Bose–Hubbard model on the fishbone chain at filling 3

Each site of the infinite fishbone chain (a backbone of A sites, each with two B sites hanging from it) holds any number of bosons, n = b†b. An A site (1/3 of all) has 2 backbone bonds and 2 side bonds, and a B site has 1 side bond.
H = −Σ_backbone K_ij − Σ_side K_ij + Σ u_i, with K_ij = b_i†b_j + h.c. and u = 20n(n − 1).
Bound e, the lowest energy per site at mean density ⟨n⟩ = 3.

Bounds and percentage ranges are rounded outwards (lower ends down, upper ends up). Gaps and other percentages come from the printed numbers.

Anderson's bound writes H as a sum of overlapping cluster Hamiltonians h, each at least its lowest level. A chemical potential handles the density: replacing u by v = u − 100n shifts e by −300. Each h conserves N = Σ n, so small N can be diagonalized (levels at or near the minimum are rounded down, to certified floors). For the tail of large N, h is bounded by a sum of one-site floors, since ±K_ij ≤ n_i + n_j.
A backbone bond has h = −K₁₂ + ¼(v₁ + v₂). On |3, 3⟩, |4, 2⟩, |5, 1⟩, |6, 0⟩ (symmetrized) it is [−90, −2√6, 0, 0; −2√6, −80, −√10, 0; 0, −√10, −50, −√6; 0, 0, −√6, 0]. For N = 0…7 the lowest levels are 0, −26, −50.385, −67.136, −81.091, −88.344, −92.0346, −89.614. For whole n the floor is 5n² − 31n ≥ 5n − 64 on each end, so h ≥ 5N − 128, which is at least −88 from N = 8 on.
A side bond, from A to B, has h = −K₁₂ + ¼v₁ + v₂. For N = 0…7 the lowest levels are 0, −100.013, −160.057, −185.621, −206.088, −220.797, −225.9292, −221.4. For whole n the floor is 5n² − 31n ≥ 20n − 130 on A and 20n² − 121n ≥ 20n − 244 on B, so h ≥ 20N − 374, which is at least −214 from N = 8 on.
So e ≥ 300 + 1/3 × (−92.0346) + 2/3 × (−225.9292) ≥ 118.702.

For the star of bonds around an A site, let h be 0.91u − 90n at the centre, plus the mean of 0.09u − 9.5n − K over its 2 backbone neighbours, plus the mean of 2u − 199n − 2K over its 2 side neighbours. For N = 0…18 the lowest levels are 0, −99.706, −199.209, −289.223, −349.836, −409.279, −462.252, −484.823, −504.389, −519.174, −524.12, −528.874, −532.092, −534.978, −536.46, −537.5004, −537.241, −536.451, −534.452, and none is below −531.846 from there to N = 21. For whole n the floor is 18.2n² − 111.2n ≥ 6n − 187.8 on the centre, 0.9n² − 6.15n ≥ 6n − 40.95 on each of 2 tips and 20n² − 120.5n ≥ 6n − 199.5 on each of 2 tips, so h ≥ 6N − 668.7, which is at least −536.7 from N = 22 on. The stars add up to H with u replaced by u − 99.5n, so e ≥ 298.5 + 1/3 × (−537.5004) ≥ 119.333.

Trial states bound e from above. The best Gutzwiller product of one-site states that was found has n = 3. On-site energy 120 and hopping 0 give e ≤ 120.000. Products of clusters of 2 and 1 sites, holding 1/2 of the side bonds, give 119.803. A pair gas starts from n = 3 everywhere, with energy 120. Exciting a bond to (|4, 2⟩ + |2, 4⟩)/√2 costs Δ = 40, with matrix element τ = 2√6 on backbone and side bonds. Let ψ be the square root of a distribution that excites disjoint bonds with weight y² each, y = 0.11 and 0.12. As ψ ≥ 0 and no off-diagonal element of H is positive, other hops can be dropped, and a bond that is excited with probability w adds at most w(Δ − 2τ/y). The monomer–dimer recursion gives w ≥ 0.01105 and 0.01368. With 1/3 and 2/3 bonds per site that adds at most −0.560, so e ≤ 119.440. Matrix-product states of bond dimension 2, 4, 8 and 12 give 119.687, 119.400, 119.400 and 119.400.

In the table, a cluster's bonds first have equal weights within a class, each with its share of its ends. Then each u, n and bond gets its own weight. The chemical potential is optimized for every entry. Sectors up to the listed N are certified one by one, on symmetric states, which hold the lowest level by Perron–Frobenius. Gaps from the reweighted bounds to 119.400 are relative to T = 1.20, the size of the hopping energy in the matrix-product state.
clusters | sites | N ≤ | states in the largest sector | e ≥ (equal) | e ≥ (reweighted) | gap | seconds
bonds | 2, 2 | 24 | 25 | 118.702 | 118.858 | 45% | 0.3
stars | 5 | 25 | 6825 | 119.300 | 119.333 | 5.6% | 4
sections 2 sites long | 6 | 24 | 17724 | 119.208 | 119.208 | 16% | 3

Once averaged over the lattice's symmetries, a state has the same ⟨n⟩, ⟨u⟩ and ⟨K⟩ throughout each class, and reweighting exploits that. The optimum of the equally weighted stars has these uncertified averages:
part | averages | its best share of the class's u or K
α: 1 A site of degree 4 | ⟨n⟩ = 3.00, ⟨u⟩ = 121.73 | 0.91
β: 2 A sites of degree 1 | ⟨n⟩ = 3.00, ⟨u⟩ = 120.61 | 0.09
γ: 2 B sites of degree 1 | ⟨n⟩ = 3.00, ⟨u⟩ = 120.36 | 1.00
2 backbone bonds α–β | ⟨K⟩ = 1.53 | 1.00
2 side bonds α–γ | ⟨K⟩ = 1.37 | 1.00
After reweighting, ⟨u⟩ = 121.46 on A sites, ⟨u⟩ = 120.37 on B sites, ⟨K⟩ = 1.63 on backbone bonds and ⟨K⟩ = 1.28 on side bonds. Leaving the weights of n or of u unoptimized gives 119.303 or 119.300. With all weights free, also making equivalent sites agree on every P(n) up to n = 6 adds nothing visible. At the reweighted optimum (119.333) the 5-site cluster has N = 15. Thus 119.333 ≤ e ≤ 119.400, and the Gutzwiller bound is too high by 50% to 56% of T.

With the hopping scaled by s, using reweighted bonds:
s | e ≥ | Gutzwiller e ≤ | its largest |⟨b⟩|
1/4 | 119.925 | 120.000 | 0
1/2 | 119.703 | 120.000 | 0
3/4 | 119.344 | 120.000 | 0
5/4 | 118.259 | 119.909 | 0.84
3/2 | 117.563 | 119.597 | 1.10
2 | 115.930 | 118.553 | 1.32
As e is concave in s, the true hopping energy at s = 1 is at least (115.93 − 119.4)/1 = −3.47 and at most (119.4 − 119.925)/0.75 = −0.7.